Testing twelve moments of four fermion modes

The c are fermion operators, and n = c†c. Does any state have these means?
  (a) ⟨n₁⟩ = 0.58, ⟨n₃⟩ = 0.66, ⟨n₄⟩ = 0.28, ⟨n₁n₂⟩ = 0.08, ⟨n₁n₃⟩ = 0.32, ⟨n₂n₃⟩ = 0.32, ⟨c†₁c₃⟩ = −0.22, ⟨n₂c†₁c₃⟩ = −0.16, ⟨n₃c†₁c₂⟩ = 0.32, ⟨n₄c†₁c₂⟩ = −0.12, ⟨n₄c†₁c₃⟩ = −0.26, ⟨n₄c†₂c₃⟩ = 0.04
  (b) ⟨n₁⟩ = 0.68, ⟨n₃⟩ = 0.8, ⟨n₄⟩ = 0.16, ⟨n₁n₂⟩ = 0.04, ⟨n₁n₃⟩ = 0.54, ⟨n₂n₃⟩ = 0.16, ⟨c†₁c₃⟩ = 0.18, ⟨n₂c†₁c₃⟩ = 0.08, ⟨n₃c†₁c₂⟩ = −0.32, ⟨n₄c†₁c₂⟩ = −0.1, ⟨n₄c†₁c₃⟩ = 0.2, ⟨n₄c†₂c₃⟩ = 0
  (c) ⟨n₁⟩ = 0.42, ⟨n₃⟩ = 0.58, ⟨n₄⟩ = 0.48, ⟨n₁n₂⟩ = 0.32, ⟨n₁n₃⟩ = 0.08, ⟨n₂n₃⟩ = 0.32, ⟨c†₁c₃⟩ = −0.46, ⟨n₂c†₁c₃⟩ = −0.32, ⟨n₃c†₁c₂⟩ = 0.16, ⟨n₄c†₁c₂⟩ = 0.04, ⟨n₄c†₁c₃⟩ = 0.06, ⟨n₄c†₂c₃⟩ = 0.12
  (d) ⟨n₁⟩ = 0.5, ⟨n₃⟩ = 0.2, ⟨n₄⟩ = 0.6, ⟨n₁n₂⟩ = 0, ⟨n₁n₃⟩ = 0.1, ⟨n₂n₃⟩ = 0, ⟨c†₁c₃⟩ = −0.1, ⟨n₂c†₁c₃⟩ = 0, ⟨n₃c†₁c₂⟩ = 0.1, ⟨n₄c†₁c₂⟩ = 0.4, ⟨n₄c†₁c₃⟩ = −0.1, ⟨n₄c†₂c₃⟩ = 0.2

(a) For A = x₁·c†₁c₃ + x₂·c†₂c₁ + x₃·c†₂c₃ + x₄·n₄ with real x, every state has ⟨A†A⟩ = xᵀMx ≥ 0 (the G condition). Here Mᵢⱼ is the real part of ⟨Oᵢ†Oⱼ⟩, for the operators O in A. The given means are real, so the adjoint of each operator has the same mean:
  M₁₁ = ⟨n₃⟩ − ⟨n₁n₃⟩; M₁₂ = 0; M₁₃ = −⟨n₃c†₁c₂⟩; M₁₄ = ⟨n₄c†₁c₃⟩
  M₂₂ = ⟨n₁⟩ − ⟨n₁n₂⟩; M₂₃ = ⟨c†₁c₃⟩ − ⟨n₂c†₁c₃⟩; M₂₄ = ⟨n₄c†₁c₂⟩
  M₃₃ = ⟨n₃⟩ − ⟨n₂n₃⟩; M₃₄ = ⟨n₄c†₂c₃⟩
  M₄₄ = ⟨n₄⟩
With the given numbers, M = [[0.34, 0, −0.32, −0.26], [0, 0.5, −0.06, −0.12], [−0.32, −0.06, 0.34, 0.04], [−0.26, −0.12, 0.04, 0.28]]. No principal 2 × 2 minor is negative. Completing squares,
  50xᵀMx = (1/17)(17x₁ − 16x₃ − 13x₄)² + (3/187)(−17x₂ + 11x₃ − 58x₄)² + (8/77)(14x₂ − 15x₄)² − (513/7)x₄².

The squared forms are independent, so a negative coefficient makes xᵀMx negative for some x, and no state has these means. For example, A = n₄ + c†₁c₃ + c†₂c₃ demands 2⟨n₃⟩ + ⟨n₄⟩ − ⟨n₁n₃⟩ − ⟨n₂n₃⟩ − 2⟨n₃c†₁c₂⟩ + 2⟨n₄c†₁c₃⟩ + 2⟨n₄c†₂c₃⟩ ≥ 0, but 2·0.66 + 0.28 − 0.32 − 0.32 − 2·0.32 + 2·(−0.26) + 2·0.04 = −0.12.

(b) With the given numbers, M = [[0.26, 0, 0.32, 0.2], [0, 0.64, 0.1, −0.1], [0.32, 0.1, 0.64, 0], [0.2, −0.1, 0, 0.16]]. Completing squares,
  50xᵀMx = (1/8)(10x₁ − 5x₂ + 8x₄)² + (1/8)(2x₁ + 25x₂ + 64x₃)² − (15/32)(13x₂ + 32x₃)² + (959/32)x₂².

No state has these means: A = −n₄ + 2c†₁c₃ − c†₂c₃ demands 5⟨n₃⟩ + ⟨n₄⟩ − 4⟨n₁n₃⟩ − ⟨n₂n₃⟩ + 4⟨n₃c†₁c₂⟩ − 4⟨n₄c†₁c₃⟩ + 2⟨n₄c†₂c₃⟩ ≥ 0, but 5·0.8 + 0.16 − 4·0.54 − 0.16 + 4·(−0.32) − 4·0.2 = −0.24.

(c) With the given numbers, M = [[0.5, 0, −0.16, 0.06], [0, 0.1, −0.14, 0.04], [−0.16, −0.14, 0.26, 0.12], [0.06, 0.04, 0.12, 0.48]]. Completing squares,
  50xᵀMx = (1/5)(5x₂ − 7x₃ + 2x₄)² + (1/5)(−10x₁ + 4x₃ + 11x₄)² + 5(x₁ + 5x₄)² − 126x₄².

No state has these means: A = −n₄ + c†₁c₃ + 2c†₂c₁ + 2c†₂c₃ demands 4⟨n₁⟩ + 5⟨n₃⟩ + ⟨n₄⟩ + 8⟨c†₁c₃⟩ − 4⟨n₁n₂⟩ − ⟨n₁n₃⟩ − 4⟨n₂n₃⟩ − 8⟨n₂c†₁c₃⟩ − 4⟨n₃c†₁c₂⟩ − 4⟨n₄c†₁c₂⟩ − 2⟨n₄c†₁c₃⟩ − 4⟨n₄c†₂c₃⟩ ≥ 0, but 4·0.42 + 5·0.58 + 0.48 + 8·(−0.46) − 4·0.32 − 0.08 − 4·0.32 − 8·(−0.32) − 4·0.16 − 4·0.04 − 2·0.06 − 4·0.12 = −0.1.

(d) With the given numbers, M = [[0.1, 0, −0.1, −0.1], [0, 0.5, −0.1, 0.4], [−0.1, −0.1, 0.2, 0.2], [−0.1, 0.4, 0.2, 0.6]]. Completing squares,
  10xᵀMx = (x₁ − x₃ − x₄)² + (−x₂ + x₃ + x₄)² + (1/4)(4x₂ + 5x₄)² − (9/4)x₄².

No state has these means: A = −n₄ + c†₂c₁ + c†₂c₃ demands ⟨n₁⟩ + ⟨n₃⟩ + ⟨n₄⟩ + 2⟨c†₁c₃⟩ − ⟨n₁n₂⟩ − ⟨n₂n₃⟩ − 2⟨n₂c†₁c₃⟩ − 2⟨n₄c†₁c₂⟩ − 2⟨n₄c†₂c₃⟩ ≥ 0, but 0.5 + 0.2 + 0.6 + 2·(−0.1) − 2·0.4 − 2·0.2 = −0.1.